A two-dimensional donor with Rashba coupling, in an in-plane Zeeman field

In effective atomic units, H = ½p² + 3(σ_xp_y − σ_yp_x) − 0.25σ_x − 1/r, with Pauli matrices σ. Enclose E, the lowest level with even parity under x → −x combined with σ_x, in the 2D continuum.

Bounds, including intermediate ones, are rounded outwards (lower ones down, upper ones up), and each ε up to which W ≥ 0 is proved is rounded down. Gaps and percentages come from the printed numbers.

Without the attraction, H₀ has the lowest band ½p² − √((3p_y − 0.25)² + (3p_x)²). At its minimum the spin lies along the field, and the energy is E₀ = −3²/2 − 0.25 = −4.75. Below, a label (m, spin) stands for its normalized projection on the mirror sector, so that m = 0 with ↑ has the spinor (|↑⟩ + |↓⟩)/√2.

Absorbing the coupling into a matrix gauge field costs at most (9 + 9)/2, so the diamagnetic inequality gives E ≥ −2 − 9 − 0.25 = −11.25. Giving 0.195p² to the attraction puts its lowest level in this sector, n = 1/2, at −2/0.39. Then the band of H₀ − 0.195p² starts at −3²/1.22 − 0.25 ≥ −7.628. Together, E ≥ −12.757. From above, the trial function e^(−λr) with n, m, spin = 1/2, 0, ↑ has ⟨H⟩ = 0.5λ² − 2λ − 0.25, and λ = 2 gives E ≤ −2.25.

To prove E ≥ ε, show that H − ε has no negative eigenvalue. For a share t of the kinetic energy, write H − ε = [t(p² + λ²)/2 − 1/r] + W. The bracket is diagonal in the Sturmians, which are Coulomb functions with the common exponent λ and ⟨1/r⟩ = 1. Its entries are tλn − 1, with n = radial nodes + |m| + ½, so only the first few are negative. If W ≥ 0, then W ≥ WP(PWP)⁻¹PW for any projector P (Aronszajn), and with P on a few Sturmians that leaves a finite matrix. For one function φ, with w = ⟨s, Wφ⟩ on each Sturmian s, the determinant changes sign, so that one negative eigenvalue is lifted, if ⟨φ, Wφ⟩ + Σw²/(tλn − 1) < 0. Sturmians left out of a table have w = 0.

Take t = 0.29, λ = 4.5 and ε = −9.6. Then the band of H₀ − 0.145p² starts at −3²/1.42 − 0.25 ≥ −6.58803. That is at least ε + tλ²/2 = −6.66375, so W ≥ 0. For the single Sturmian φ with n, m, spin = 1/2, 0, ↑,
  Wφ = [1.5975/r − 0.525 + 3(σ_xp_y − σ_yp_x) − 0.25σ_x]φ.
The table has each operator's element between s and φ at λ = 1. By scaling, w is their sum with the weights −0.525/4.5 ≈ −0.11667, 3 and −0.25/4.5 ≈ −0.055556, plus 1.5975 for s = φ.
s (n, m, spin) | overlap | σ_xp_y − σ_yp_x | σ_x | w | tλn − 1 | w²/(tλn − 1)
1/2, 0, ↑ | 1/2 | 0 | 1/2 | 1.511 | −0.3475 | −6.570
3/2, 0, ↑ | −1/2 | 0 | −1/2 | 0.08611 | 0.9575 | 0.0077
3/2, 1, ↓ | 0 | √2/2 | 0 | 2.121 | 0.9575 | 4.698
The last column and ⟨φ, Wφ⟩ = 1.511 add up to −0.35 < 0. That lifts the bracket's only negative entry, so E ≥ −9.6.

A mixture φ = Σ c·s does better, at t = 0.26, λ = 4 and ε = −8.48. Then the band of H₀ − 0.13p² starts at −3²/1.48 − 0.25 = −937/148. That covers ε + tλ²/2 = −6.4. With ⟨X⟩ for ⟨s, Xφ⟩ at λ = 4,
  w = ⟨s, Wφ⟩ = 2.96·n·c + 0.48⟨1⟩ + 3⟨σ_xp_y − σ_yp_x⟩ − 0.25⟨σ_x⟩.
s (n, m, spin) | c | ⟨1⟩ | ⟨σ_xp_y − σ_yp_x⟩ | ⟨σ_x⟩ | w | tλn − 1 | w²/(tλn − 1)
1/2, 0, ↑ | 15 | 1.8750 | −4.2426 | 1.8750 | 9.903 | −0.48 | −204.3
3/2, 0, ↑ | 0 | −1.625 | 0 | −1.625 | −0.3738 | 0.56 | 0.25
3/2, 1, ↑ | 0 | 0 | 0 | −2.250 | 0.5625 | 0.56 | 0.57
3/2, 1, ↓ | −6 | −2.2500 | 11.314 | 0 | 6.222 | 0.56 | 69.13
5/2, 0, ↑ | −1 | −0.6250 | 4.243 | −0.6250 | 5.185 | 1.6 | 16.80
5/2, 1, ↑ | 0 | 0 | 0 | 1.299 | −0.3248 | 1.6 | 0.066
5/2, 1, ↓ | 0 | 1.299 | 0 | 0 | 0.6235 | 1.6 | 0.24
7/2, 0, ↑ | 0 | 0.3750 | 0 | 0.3750 | 0.08625 | 2.64 | 0.0028
7/2, 1, ↓ | 0 | 0 | −1.732 | 0 | −5.196 | 2.64 | 10.23
Here Σ cw = 106.0 and the last column sums to −107.0. Their total is negative, so E ≥ −8.48.

Now P takes all Sturmians with n ≤ N. The upper bound is Rayleigh–Ritz's in the same shells, with its own λ, and both are checked in interval arithmetic.
N | functions | λ | t | lower | upper | gap/binding | seconds, given λ
1/2 | 1 | 4.5 | 0.29 | −9.6 | −2.2 | 2.1 | 0.009
3/2 | 4 | 4 | 0.276 | −8.70 | −7.65 | 0.29 | 0.01
5/2 | 9 | 4 | 0.26 | −8.441 | −8.15 | 0.081 | 0.009
9/2 | 25 | 4 | 0.256 | −8.3495 | −8.3350 | 0.0040 | 0.01
13/2 | 49 | 4 | 0.255 | −8.34446 | −8.34375 | 2.0e-4 | 0.02
19/2 | 100 | 4 | 0.255 | −8.3441947 | −8.3441880 | 1.9e-6 | 0.03
27/2 | 196 | 4 | 0.25 | −8.344192105 | −8.344192090 | 4.2e-9 | 0.04
The binding energy obeys 3.594192090 ≤ E₀ − E ≤ 3.594192105, and relative gaps use its lower end. The earlier lower bounds fall short of the best upper one by 81% (diamagnetic inequality), 123% (shared kinetic energy), 35% (one-function projection) and 3.8% (mixture).

Perturbation theory from −2 adds −0.25 at first order, and −9 (|m| = 1) at second order. Its total, −11.25, is below the best lower bound by 81% of the binding energy.

Keeping only the lowest angular momenta, at N = 13/2 and the same λ, with t searched afresh:
max abs(m) | its weight in ψ at N = 27/2 (uncertified) | lower | upper
0 | 0.6092 | −9.33 | −2.2
1 | 0.3901 | −8.3458 | −8.3405
2 | 6.5e-4 | −8.34446 | −8.34375
3 | 7.7e-7 | −8.34446 | −8.34375
4 | 8.0e-10 | −8.34446 | −8.34375

At N = 13/2 and λ = 4, a small t leaves more Sturmians with tλn < 1, and a large t makes W ≥ 0 fail sooner:
t | 1/(tλ) | W ≥ 0 is proved up to ε = | lower
0.03 | 8.33 | −5.130 | none found
0.06 | 4.17 | −5.518 | −8.3521
0.1 | 2.50 | −6.050 | −8.3469
0.255 | 0.980 | −8.331 | −8.34446
0.51 | 0.490 | −13.514 | −13.52

The best Ritz function's moments (uncertified), with the first trial's in brackets, are ⟨1/r⟩ ≈ 5.52 (4.00), ⟨r⟩ ≈ 0.336 (0.500), ⟨σ_xp_y − σ_yp_x⟩ ≈ −3.62 (0) and ⟨σ_x⟩ ≈ 0.650 (1.00).

Other levels, bounded the same way:
sector | level | lower | upper | level − E ≥ | ≤
odd mirror parity | 1 | −8.0428 | −8.0427 | 0.3013 | 0.3015

Varying the Zeeman field:
Zeeman field | E₀ | binding at least | at most
0 | −4.5 | 3.6871 | 3.6872
0.125 | −4.625 | 3.6392 | 3.6393
0.25 | −4.75 | 3.5941 | 3.5942
0.5 | −5 | 3.5116 | 3.5117
1 | −5.5 | 3.3715 | 3.3716